Local energies for the quantum dimer model on a graph of ten sites and 17 bonds

The bonds ⟨ij⟩ are 1–2, 1–3, 2–3, 2–4, 3–4, 3–5, 4–5, 4–6, 5–6, 5–7, 5–8, 6–8, 6–9, 6–10, 7–8, 8–10, 9–10. The states are the coverings of all sites by disjoint bonds. Each way of re-pairing two dimers has amplitude −t, and adds v to the energy of the covering that allows it. Enclose the lowest eigenvalue E₀ for
  (a) t = 3; v = 5
  (b) t = 1; v = −1
  (c) t = 3; v = −2

Bounds are rounded outwards (lower ones down, upper ones up). Percentages come from the rounded numbers as printed.

(a) No off-diagonal element is positive, so by Perron–Frobenius some ground state is nonnegative and has every symmetry. The amplitudes are ψ₁ on [1–2 3–4 5–6 7–8 9–10], ψ₂ on [1–2 3–4 5–7 6–8 9–10], ψ₃ on [1–2 3–4 5–7 6–9 8–10], ψ₄ on [1–2 3–5 4–6 7–8 9–10], ψ₅ on [1–3 2–4 5–6 7–8 9–10], ψ₆ on [1–3 2–4 5–7 6–8 9–10], ψ₇ on [1–3 2–4 5–7 6–9 8–10]. On the amplitudes, H acts as
  (Hψ)₁ = 15ψ₁ − 3ψ₂ − 3ψ₄ − 3ψ₅
  (Hψ)₂ = −3ψ₁ + 15ψ₂ − 3ψ₃ − 3ψ₆
  (Hψ)₃ = −3ψ₂ + 10ψ₃ − 3ψ₇
  (Hψ)₄ = −3ψ₁ + 5ψ₄
  (Hψ)₅ = −3ψ₁ + 10ψ₅ − 3ψ₆
  (Hψ)₆ = −3ψ₂ − 3ψ₅ + 15ψ₆ − 3ψ₇
  (Hψ)₇ = −3ψ₃ − 3ψ₆ + 10ψ₇
The row sums are 6, 6, 4, 2, 4, 6, 4, so E₀ ≥ 2 (Gershgorin).

For any positive ψ, the lowest level is a weighted average of the entry-by-entry ratios Hψ/ψ, as the overlap of ψ with that nonnegative ground state shows. So the least ratio is a lower bound (Barta), while ⟨H⟩ is an upper bound. ψ = (3, 2, 2, 6, 3, 2, 2) gives Hψ = (12, 9, 8, 21, 15, 9, 8), with ratios 4, 4.5, 4, 3.5, 5, 4.5, 4. The least gives E₀ ≥ 7/2 = 3.5, and ⟨H⟩ = (36 + 18 + 16 + 126 + 45 + 18 + 16)/(9 + 4 + 4 + 36 + 9 + 4 + 4) = 55/14 ≤ 3.9286.

ψ = (7, 4, 4, 16, 6, 4, 4) gives Hψ = (27, 15, 16, 59, 27, 18, 16), with ratios of about 3.86, 3.75, 4, 3.69, 4.5, 4.5, 4. The least gives E₀ ≥ 59/16 = 3.6875, and ⟨H⟩ = (189 + 60 + 64 + 944 + 162 + 72 + 64)/(49 + 16 + 16 + 256 + 36 + 16 + 16) = 311/81 ≤ 3.8396.

ψ = (36, 19, 18, 89, 26, 17, 17) gives Hψ = (138, 72, 72, 337, 101, 69, 65), with ratios of about 3.83, 3.79, 4, 3.79, 3.88, 4.06, 3.82. The least gives E₀ ≥ 337/89 ≥ 3.7865, and ⟨H⟩ = (4968 + 1368 + 1296 + 29993 + 2626 + 1173 + 1105)/(1296 + 361 + 324 + 7921 + 676 + 289 + 289) ≤ 3.8123.

Hence 3.7865 ≤ E₀ ≤ 3.8123, a gap of 2.2% of the trial energy's depth below the best unsymmetrized configuration (at 5). Numerically (uncertified) E₀ ≈ 3.8108, so the lower bound has 94% of the slack.

(b) Now
  (Hψ)₁ = −3ψ₁ − ψ₂ − ψ₄ − ψ₅
  (Hψ)₂ = −ψ₁ − 3ψ₂ − ψ₃ − ψ₆
  (Hψ)₃ = −ψ₂ − 2ψ₃ − ψ₇
  (Hψ)₄ = −ψ₁ − ψ₄
  (Hψ)₅ = −ψ₁ − 2ψ₅ − ψ₆
  (Hψ)₆ = −ψ₂ − ψ₅ − 3ψ₆ − ψ₇
  (Hψ)₇ = −ψ₃ − ψ₆ − 2ψ₇
The row sums are −6, −6, −4, −2, −4, −6, −4, so E₀ ≥ −6.

ψ = (4, 5, 3, 1, 3, 5, 3) gives Hψ = (−21, −27, −14, −5, −15, −26, −14), with ratios of about −5.25, −5.4, −4.67, −5, −5, −5.2, −4.67. The least gives E₀ ≥ −27/5 = −5.4, and ⟨H⟩ = (−84 − 135 − 42 − 5 − 45 − 130 − 42)/(16 + 25 + 9 + 1 + 9 + 25 + 9) = −483/94 ≤ −5.1382.

ψ = (9, 11, 5, 3, 6, 10, 5) gives Hψ = (−47, −57, −26, −12, −31, −52, −25), with ratios of about −5.22, −5.18, −5.2, −4, −5.17, −5.2, −5. The least gives E₀ ≥ −47/9 ≥ −5.2223, and ⟨H⟩ = (−423 − 627 − 130 − 36 − 186 − 520 − 125)/(81 + 121 + 25 + 9 + 36 + 100 + 25) = −2047/397 ≤ −5.1561.

ψ = (65, 81, 37, 16, 44, 74, 35) gives Hψ = (−336, −419, −190, −81, −227, −382, −181), with ratios of about −5.17, −5.17, −5.14, −5.06, −5.16, −5.16, −5.17. The least gives E₀ ≥ −419/81 ≥ −5.1729, and ⟨H⟩ = (−21840 − 33939 − 7030 − 1296 − 9988 − 28268 − 6335)/(4225 + 6561 + 1369 + 256 + 1936 + 5476 + 1225) = −4529/877 ≤ −5.1641.

Hence −5.1729 ≤ E₀ ≤ −5.1641, a gap of 0.41% of the trial energy's depth below the best unsymmetrized configuration (at −3). Numerically E₀ ≈ −5.16425, so the lower bound has 98% of the slack.

(c) Now
  (Hψ)₁ = −6ψ₁ − 3ψ₂ − 3ψ₄ − 3ψ₅
  (Hψ)₂ = −3ψ₁ − 6ψ₂ − 3ψ₃ − 3ψ₆
  (Hψ)₃ = −3ψ₂ − 4ψ₃ − 3ψ₇
  (Hψ)₄ = −3ψ₁ − 2ψ₄
  (Hψ)₅ = −3ψ₁ − 4ψ₅ − 3ψ₆
  (Hψ)₆ = −3ψ₂ − 3ψ₅ − 6ψ₆ − 3ψ₇
  (Hψ)₇ = −3ψ₃ − 3ψ₆ − 4ψ₇
The row sums are −15, −15, −10, −5, −10, −15, −10, so E₀ ≥ −15.

ψ = (5, 6, 3, 2, 4, 6, 3) gives Hψ = (−66, −78, −39, −19, −49, −75, −39), with ratios −13.2, −13, −13, −9.5, −12.25, −12.5, −13. The least gives E₀ ≥ −66/5 = −13.2, and ⟨H⟩ = (−330 − 468 − 117 − 38 − 196 − 450 − 117)/(25 + 36 + 9 + 4 + 16 + 36 + 9) = −572/45 ≤ −12.7111.

ψ = (14, 17, 9, 4, 11, 16, 9) gives Hψ = (−180, −219, −114, −50, −134, −207, −111), with ratios of about −12.86, −12.88, −12.67, −12.5, −12.18, −12.94, −12.33. The least gives E₀ ≥ −207/16 = −12.9375, and ⟨H⟩ = (−2520 − 3723 − 1026 − 200 − 1474 − 3312 − 999)/(196 + 289 + 81 + 16 + 121 + 256 + 81) = −6627/520 ≤ −12.7442.

ψ = (50, 62, 32, 14, 37, 58, 31) gives Hψ = (−639, −792, −407, −178, −472, −738, −394), with ratios of about −12.78, −12.77, −12.72, −12.71, −12.76, −12.72, −12.71. The least gives E₀ ≥ −12.78, and ⟨H⟩ = (−31950 − 49104 − 13024 − 2492 − 17464 − 42804 − 12214)/(2500 + 3844 + 1024 + 196 + 1369 + 3364 + 961) ≤ −12.7509.

Hence −12.78 ≤ E₀ ≤ −12.7509, a gap of 0.43% of the trial energy's depth below the best unsymmetrized configuration (at −6). Numerically E₀ ≈ −12.7511, so the lower bound has over 99% of the slack.